Two coupled potential curves

A particle on the line with two internal states has H = −d²/dx² + [[V₁, C], [C, V₂]] (ħ²/2m = 1), with V₁ = x², V₂ = x² − 4x + 4 and C = 1/2. Enclose its lowest energy E₀.

Bounds are rounded outwards (lower ones down, upper ones up). Gaps and percentages come from the rounded numbers as printed.

Each channel obeys −d²/dx² ≥ W′ − W² with a W of its own. So with Uᵢ = Vᵢ + Wᵢ′ − Wᵢ², H ≥ E if U₁ > E and (U₁ − E)(U₂ − E) ≥ C² everywhere.

The uncoupled oscillators' W₁ = x and W₂ = x − 2 give the constants 1 and 1, so E₀ ≥ 1 − √(1/4) = 1/2 = 0.5.

Take W₁ = 7x/8 − 1/8 and W₂ = 7x/8 − 13/8, and E = 2/3. Then
  U₁ − E = 15x²/64 + 7x/32 + 37/192 = (15/64)(x + 7/15)² + 17/120
  U₂ − E = 15x²/64 − 37x/32 + 301/192
  (U₁ − E)(U₂ − E) − C² = 225x⁴/4096 − 225x³/1024 + 327x²/2048 + 123x/1024 + 1921/36864 = (225/4096)(x² − 2x − 3/5)² + (3/512)(x − 1)² + 61/2304
so E₀ ≥ 2/3 > 0.6666.

Upper bound. Put exp(−a(x − bᵢ)²/2) in channel i, with overlap exp(−a(b₁ − b₂)²/4). For a = 4/5, b₁ = 1/5 and b₂ = 9/5, the channels' energies are 2/5 + 5/8 + 1/25 = 213/200 and 2/5 + 5/8 + 1/25 = 213/200, and their coupling is e^(−64/125)/2. So E₀ ≤ 213/200 − √(e^(−128/125)/4) < 0.7654.

So 0.6666 ≤ E₀ ≤ 0.7654, a gap of 12% of the height above the lower adiabatic curve's minimum (0.822). Numerically (uncertified) E₀ ≈ 0.75948. On the same scale the lower bounds 0.5000 and 0.6666 miss it by 32% and 11%, and the upper by 0.72%.